Six impenetrable particles of unequal masses

Point particles of masses 3, 2, 2, 4, 4 and 6 keep that order in a hard box of length 1. H = −Σ(1/mᵢ)∂ᵢ², and ψ vanishes at every contact, so this is a billiard in a 6-simplex. Bound its ground energy E, in units of π².

Bounds are rounded outwards (lower ones down, upper ones up). Percentages come from the printed bounds.

Equal masses m are free fermions with E = 91/m, and adding mass lowers E, so 91/6 ≤ E ≤ 91/2.

Let s₀, …, s₆ be the gaps. Their product φ is positive, and its local energy Hφ/φ, whose minimum is a lower bound (Barta), is 2/(3s₀s₁) + 1/(s₁s₂) + 1/(s₂s₃) + 1/(2s₃s₄) + 1/(2s₄s₅) + 1/(3s₅s₆). Apply AM–GM with the weights (8, 7, 8, 5, 6, 6)/40. The resulting monomial is least at s = (8, 15, 15, 13, 11, 12, 6)/80, so π²E ≥ 8×40³/(6⁶·8⁸·11¹¹·12¹²·13¹³·14⁷·15³⁰·16⁸·20⁵·24¹⁴·36⁶)^(1/40), or E ≥ 17.49.

Dropping the kinetic energy of every (k + 1)-th particle turns it into a wall that may stand anywhere. A block between walls costs e/length², and by Hölder the blocks together cost at least (Σ∛e)³. Unequal blocks are triangles and tetrahedra, certified by finite elements. Their e and all cube roots are rounded down.

k | frozen particles | blocks' masses and e | cost
1 | 1, 3, 5 | (2) 1/2; (4) 1/4; (6) 1/6 | (0.793 + 0.629 + 0.550)³ ≥ 7.668
1 | 2, 4, 6 | (3) 1/3; (2) 1/2; (4) 1/4 | (0.693 + 0.793 + 0.629)³ ≥ 9.460
2 | 1, 4 | (2, 2) 5/2; (4, 6) 1.031 | (1.357 + 1.010)³ ≥ 13.26
2 | 2, 5 | (3) 1/3; (2, 4) 1.821; (6) 1/6 | (0.693 + 1.221 + 0.550)³ ≥ 14.95
2 | 3, 6 | (3, 2) 2.062; (4, 4) 5/4 | (1.272 + 1.077)³ ≥ 12.96
3 | 1, 5 | (2, 2, 4) 5.629; (6) 1/6 | (1.778 + 0.550)³ ≥ 12.61
3 | 2, 6 | (3) 1/3; (2, 4, 4) 4.581 | (0.693 + 1.660)³ ≥ 13.02
3 | 3 | (3, 2) 2.062; (4, 4, 6) 3.062 | (1.272 + 1.452)³ ≥ 20.21
3 | 4 | (3, 2, 2) 6.125; (4, 6) 1.031 | (1.829 + 1.010)³ ≥ 22.88

Each particle moves in k of its k + 1 rows, so E ≥ 7.668 + 9.460 ≥ 17.12, E ≥ (13.26 + 14.95 + 12.96)/2 ≥ 20.58 and E ≥ (12.61 + 13.02 + 20.21 + 22.88)/3 ≥ 22.90. From above, try Πsᵃ, with a power a for each gap.

gap | adjacent Σ1/m | a | Σ(1/m)/(2a − 1) | mean s
s₀ | 1/3 | 5/4 | 2/9 | 3.5/26 = 0.135
s₁ | 1/3 + 1/2 = 5/6 | 3/2 | 5/12 | 4/26 = 0.154
s₂ | 1/2 + 1/2 = 1 | 7/4 | 2/5 | 4.5/26 = 0.173
s₃ | 1/2 + 1/4 = 3/4 | 3/2 | 3/8 | 4/26 = 0.154
s₄ | 1/4 + 1/4 = 1/2 | 5/4 | 1/3 | 3.5/26 = 0.135
s₅ | 1/4 + 1/6 = 5/12 | 5/4 | 5/18 | 3.5/26 = 0.135
s₆ | 1/6 | 1 | 1/6 | 3/26 = 0.115

With Σ(2a + 1) = 26 and the fourth column's sum, Dirichlet's integral gives π²E ≤ 25×24×(263/120)/4. A polynomial factor improves on it:

degree | terms | E ≤ | excess over 22.90 | time
0 | 1 | 33.31 | 45% | 5 ms
1 | 7 | 32.72 | 43% | 5 ms
2 | 28 | 30.56 | 33% | 6 ms
3 | 84 | 29.85 | 30% | 10 ms

So 22.90 ≤ E ≤ 29.85, where the lower bound is that of k = 3. The last trial state has the mean gaps (0.123, 0.166, 0.179, 0.162, 0.140, 0.131, 0.099).